Positive kernels for the spin-3/2 chain with Heisenberg couplings 4/(r + 1)² and short-range Ising bonds

Each site n ∈ ℤ has a spin Sₙ of length 3/2 (ħ = 1), and

H = Σₙ Σᵣ J(r) Sₙ·Sₙ₊ᵣ + Σₙ [0.5 SᶻₙSᶻₙ₊₁],

with J(r) = 4/(r + 1)² for every r ≥ 1. Bound the ground-state energy per site, e, with no cut-off on the range.

Bounds are rounded outwards (lower ones down, upper ones up), and each term of a lower bound, such as the self-energy, is rounded down. Gaps and percentages come from the printed numbers.

For a block of ℓ adjacent spins with total spin T, let Q(ℓ) = T² ≥ 0. Summed over positions, it holds each pair at distance r < ℓ with weight 2(ℓ − r), and each Sₙ² with weight ℓ. Since J = 1, 4/9, 1/4, 4/25, 1/9, 4/49, … is convex, the numbers a(ℓ) = [J(ℓ − 1) − 2J(ℓ) + J(ℓ + 1)]/2 are positive: a(4) = 37/1800, a(5) ≈ 0.00971, a(6) ≈ 0.00517, a(7) ≈ 0.00301, …. Per site, the sum of a(ℓ)Q(ℓ) over ℓ ≥ 4 is ½G(0) Sₙ² + Σᵣ G(r) Sₙ·Sₙ₊ᵣ, where G equals J for r ≥ 3 and continues inwards along a straight line, G(2) = 17/50, G(1) = 43/100 and G(0) = 13/25. G is called a positive kernel because this operator is nonnegative. Odd blocks have half-integer spin and Q ≥ 3/4, so it is even at least (3/4)[a(5) + a(7) + …] ≥ 0.0115.

Taking that operator out of H leaves J − G = 57/100 at r = 1 and 47/450 at r = 2, the short-range terms, and the self-energy −(13/50) Sₙ² = −39/40. Apart from that constant, this is the sum of the translates of

K = (57/200) (S₁·S₂ + S₂·S₃) + (47/450) S₁·S₃ + (1/4) (Sᶻ₁Sᶻ₂ + Sᶻ₂Sᶻ₃),

and so at least K's lowest level per site. The sectors of K begin at −1.886 for total Sᶻ = ±½ (12 states), −2.37933 for ±3/2 (10), −0.921 for ±5/2 (6), 0.713 for ±7/2 (3) and 2.6425 for ±9/2 (1). So e ≥ −2.3794 − 0.975 + 0.0115 = −3.3429.

A matrix-product state of bond dimension 24, with blocks of over 49 spins bounded piecewise by Cauchy–Schwarz, gives e ≤ −3.069. It has ⟨Q(4)⟩ = 3.09, ⟨Q(5)⟩ = 5.47, ⟨Q(6)⟩ = 4.04, ⟨Q(7)⟩ = 6.39 and ⟨Q(12)⟩ = 6.80. Its Σ a(ℓ)[⟨Q(ℓ)⟩ − min Q(ℓ)] over 4 ≤ ℓ ≤ 49 is 0.19, which is 69% of the gap from −3.069 down to −3.3429.

Using only blocks with ℓ ≥ 6 gives G(0), …, G(4) ≈ 0.2585, 0.2290, 0.1995, 0.1701, 0.1406, so J − G ≈ 0.7710, 0.2449, 0.0799, 0.0194. Sharing each remaining term unevenly among its copies on five spins gives

K = 0.1 S₁·S₂ + 0.2855 S₂·S₃ + 0.2855 S₃·S₄ + 0.1 S₄·S₅ + 0.2449 S₂·S₄ + 0.03995 S₁·S₄ + 0.03995 S₂·S₅ + 0.0194 S₁·S₅ − 0.1 Sᶻ₁Sᶻ₂ + 0.35 Sᶻ₂Sᶻ₃ + 0.35 Sᶻ₃Sᶻ₄ − 0.1 Sᶻ₄Sᶻ₅.

The lowest sectors of K begin at −2.690 for total Sᶻ = ±½, −2.69211 for ±3/2, −2.519 for ±5/2 and −2.406 for ±7/2. So e ≥ −2.6922 − 0.4847 (self-energy) + 0.0042 (odd blocks) − 0.0003 (rounding of the couplings) = −3.173.

Below, couplings that fit in a cluster are bounded by minimizing over density matrices with equal left and right marginals. The longer ones are each set to their least value, −3.75 J(r), or absorbed in a kernel that equals J at those distances. It is the straight line, or an optimized one that may hold any squares of weighted sums of 25 adjacent spins and reweight the odd blocks. A gap is the distance to −3.069 as a fraction of |e| ≈ 3.069.

spins | ΣJ beyond the cluster | bond by bond | gap | straight line | gap | optimized | gap | its time
3 | 1.1 | −7.218 | 135% | −3.297 | 7.4% | −3.234 | 5.4% | 0.1 s
4 | 0.89 | −6.774 | 121% | −3.242 | 5.6% | −3.197 | 4.2% | 0.4 s
5 | 0.73 | −5.711 | 86% | −3.169 | 3.3% | −3.139 | 2.3% | 23 s

Altogether −3.139 ≤ e ≤ −3.069. The lower bound comes from the table's optimized entry for five spins, by a separate certificate that is not printed. On five spins the optimized kernel leaves a gap of 0.070, 38 times smaller than the 2.642 from bounding far bonds one by one. The kernels there, and the uncertified means of Sₙ·Sₙ₊ᵣ, are:

r | J | straight-line G | optimized G | mean with the optimized G | in the trial state
0 | – | 0.26 | 0.20 | – | –
1 | 1.0 | 0.23 | 0.18 | −2.701 | −2.720
2 | 0.44 | 0.20 | 0.15 | 2.087 | 2.093
3 | 0.25 | 0.17 | 0.14 | −1.937 | −1.979
4 | 0.16 | 0.14 | 0.13 | 1.790 | 1.920